Rabi-coupled bosons on the cross-linked ladder at filling 1

Each site of the infinite cross-linked ladder (two legs, with both diagonals in every square) holds any number of bosons a and b, with n = n_a + n_b. A site has 2 leg bonds, 1 rung bond and 2 diagonal bonds.
H = −Σ_leg K_ij − ½ Σ_rung K_ij − ½ Σ_diagonal K_ij + Σ u_i, with K_ij = a_i†a_j + b_i†b_j + h.c. and u = 2n_a(n_a − 1) + 2n_b(n_b − 1) − 2n_a n_b − 3(a†b + b†a).
Bound e, the lowest energy per site at mean density ⟨n⟩ = 1.

Bounds and percentage ranges are rounded outwards (lower ends down, upper ends up). Gaps and other percentages come from the printed numbers.

Anderson's bound writes H as a sum of overlapping cluster Hamiltonians h, each at least its lowest level. A chemical potential handles the density: replacing u by v = u + 6n shifts e by 6. Each h conserves N = Σ n, so small N can be diagonalized (levels at or near the minimum are rounded down, to certified floors). For the tail of large N, h is bounded by a sum of one-site floors, since ±K_ij ≤ n_i + n_j, and minimizing over the composition, with a†b + b†a ≤ n, gives u ≥ ½n² − 5n.
A leg bond has h = −K₁₂ + (2/7)(v₁ + v₂). On |b, b⟩, |a, b⟩, |a, a⟩, |b², 0⟩, |ab, 0⟩, |a², 0⟩ (symmetrized) it is [24/7, −(6/7)√2, 0, −2, 0, 0; −(6/7)√2, 24/7, −(6/7)√2, 0, −2, 0; 0, −(6/7)√2, 24/7, 0, 0, −2; −2, 0, 0, 32/7, −(6/7)√2, 0; 0, −2, 0, −(6/7)√2, 20/7, −(6/7)√2; 0, 0, −2, 0, −(6/7)√2, 32/7]. For N = 0…5 the lowest levels are 0, −0.143, −0.219, −0.195, −0.062, 0.191, and none is below 0.566 from there to N = 9. For whole n the floor is (1/7)n² − (5/7)n ≥ 0.6n − 3 on each end, so h ≥ 0.6N − 6, which is at least 0 from N = 10 on.
A rung bond has 1/2 times the h of a leg bond.
A diagonal bond has 1/2 times the h of a leg bond.
So e ≥ −6 − 0.219 + 1/2 × (−0.1095) − 0.1095 ≥ −6.384.

Trial states bound e from above. The best Gutzwiller product of one-site states that was found has probabilities P(0), P(1), … ≈ 0.340, 0.397, 0.199, 0.054, 0.009, 0.001, <0.001, … with |⟨a⟩| = 0.70 and |⟨b⟩| = 0.70. From its unrounded amplitudes, on-site energy −2.787 and hopping −3.425 give e ≤ −6.212. Products of clusters of 2 sites, holding 1/2 of the leg bonds, give −6.215. Matrix-product states of bond dimension 2, 4 and 8 give −6.226, −6.230 and −6.233.

In the table, a cluster's bonds first have equal weights within a class, each with its share of its ends. Then each u, n and bond gets its own weight. The chemical potential is optimized for every entry. Sectors up to the listed N (lower for a row's smaller clusters) are certified one by one, on symmetric states, which hold the lowest level by Perron–Frobenius. Gaps from the reweighted bounds to −6.233 are relative to T = 3.43, the size of the hopping energy in the matrix-product state.
clusters | sites | N ≤ | states in the largest sector | e ≥ (equal) | e ≥ (reweighted) | gap | seconds
bonds | 2, 2, 2 | 18 | 670 | −6.384 | −6.384 | 4.4% | 1
pairs of adjacent bonds of one class + rung bonds | 3, 3, 2 | 16 | 10317 | −6.334 | −6.331 | 2.9% | 3
triangles | 3 | 16 | 20349 | −6.324 | −6.324 | 2.7% | 4

For the triangles, leaving the weights of n or of u unoptimized gives −6.324 or −6.324. With all weights free, also making equivalent sites agree on every P(n) up to n = 4 adds nothing visible. At the reweighted optimum (−6.324) the 3-site cluster has N = 3, and P(n) ≈ 0.278, 0.472, 0.222, 0.028, <0.001, … on a site of degree 2, against 0.328, 0.410, 0.204, 0.050, 0.007, 0.001, <0.001, … in the matrix-product state. Thus −6.324 ≤ e ≤ −6.233, and the Gutzwiller bound is too high by 0.61% to 3.3% of T.

With the hopping scaled by s, using reweighted bonds:
s | e ≥ | Gutzwiller e ≤
1/4 | −3.787 | −3.681
1/2 | −4.649 | −4.512
3/4 | −5.515 | −5.358
5/4 | −7.254 | −7.070
3/2 | −8.125 | −7.931
2 | −9.869 | −9.659
As e is concave in s, the true hopping energy at s = 1 is at least (−9.869 + 6.233)/1 = −3.636 and at most (−6.233 + 3.787)/0.75 < −3.261.